An electron in a disc with a harmonic potential: Temple and Lehmann bounds

In effective atomic units, H = −½∇² + 0.125r² acts in the 2D continuum region r < 3, with ψ = 0 at r = 3. States go as e^(imφ). Enclose E, the lowest level with m = 0. Levels are counted within that sector.

Bounds, including intermediate ones, are rounded outwards (lower ones down, upper ones up). Gaps and percentages come from the printed numbers.

If E < ρ ≤ E₂, the second level, then (H − E)(H − ρ) ≥ 0. That gives Temple's E ≥ ⟨H⟩ − variance/(ρ − ⟨H⟩) whenever ⟨H⟩ < ρ. Since 0.125r² ≥ 0, and the second level without it is at least 1.692, E₂ ≥ 1.692. Rounding down, take ρ = 1.6.

Put r = 3x and write the radial function as f(x). On 0 < x < 1,
  Hf = [−4x f″ − 4f′ + 81x³ f]/(72x).
The measure is x dx, and f needs f(1) = 0. The first three basis functions are
  f₁ = 1 − x²,  Hf₁ = 2/9 + (9/8)x² − (9/8)x⁴
  f₂ = x² − x⁴,  Hf₂ = −2/9 + (8/9)x² + (9/8)x⁴ − (9/8)x⁶
  f₃ = x⁴ − x⁶,  Hf₃ = −(8/9)x² + 2x⁴ + (9/8)x⁶ − (9/8)x⁸
i, j | ⟨fᵢ, fⱼ⟩ | ⟨fᵢ, Hfⱼ⟩ | ⟨Hfᵢ, Hfⱼ⟩
1, 1 | 1/6 | 59/576 | 9067/103680
1, 2 | 1/24 | 161/4320 | 13787/207360
2, 2 | 1/60 | 241/8640 | 101033/1088640
1, 3 | 1/60 | 161/8640 | 18707/362880
2, 3 | 1/120 | 277/15120 | 805829/8709120
3, 3 | 1/210 | 583/40320 | 478967/4354560

Alone, f₁ has ⟨H⟩ = 59/96 ≈ 0.6146 and variance 0.1470. Subtracting 0.1470/0.9854 ≈ 0.1492 gives E ≥ 0.465.
The 2×2 secular equation 77760ε² − 242640ε + 109601 = 0 has roots 0.54792 and 2.5725 (rounded up), so E ≤ 0.54792. Lehmann's vector, which maximizes the Temple bound, is near
  f = 2f₁ − f₂ = 2 − 3x² + x⁴,
  Hf = 2/3 + (49/36)x² − (27/8)x⁴ + (9/8)x⁶,
with ⟨H⟩ = 277/496 ≈ 0.55847 and variance 0.030038. Subtracting 0.030038/1.0415 ≈ 0.02884 gives E ≥ 0.5296.
The 3×3 secular equation ε³ − 9.598958ε² + 19.49014ε − 7.895162 ≈ 0 has roots 0.54121, 2.0953 and 6.9626 (rounded up), so E ≤ 0.54121. Lehmann's vector is near
  f = 8f₁ − 9f₂ + 4f₃ = 8 − 17x² + 13x⁴ − 4x⁶,
  Hf = 34/9 − (23/9)x² − (89/8)x⁴ + (117/8)x⁶ − (9/2)x⁸,
with ⟨H⟩ = 42979/79344 ≈ 0.541679 and variance 0.0019046. Subtracting 0.0019046/1.0583 ≈ 0.001800 gives E ≥ 0.53987.

More polynomials close the gap, which is given relative to Δ = E₂ − E ≈ 1.51:
functions | Ritz upper | Temple with Ritz's vector | Lehmann lower | gap/Δ | seconds
1 | 0.62 | 0.46 | 0.46 | 0.11 | 0.001
2 | 0.548 | 0.494 | 0.529 | 0.013 | 0.003
3 | 0.5413 | 0.5369 | 0.5399 | 9.3e-4 | 0.003
4 | 0.540992 | 0.540775 | 0.540924 | 4.5e-5 | 0.004
6 | 0.540986514 | 0.540986439 | 0.540986494 | 1.3e-8 | 0.007

The lower bound that each floor gives, with three functions (the last is min Hψ/ψ for a polynomial with one node):
floor | ρ | Lehmann
potential's minimum | 1.692 | 0.54013
local energy | 2.04 | 0.54094
At ρ = 1.6, raising the lower bound from 0.5399 to 0.540986494 closes 78% of the 3-function gap.

Local-energy bounds on the same level as the outer wall moves:
outer wall's r | lower | upper
2.1 | 0.7726 | 0.7727
2.7 | 0.5812 | 0.5813
3 | 0.5409 | 0.5410
3.9 | 0.5032 | 0.5033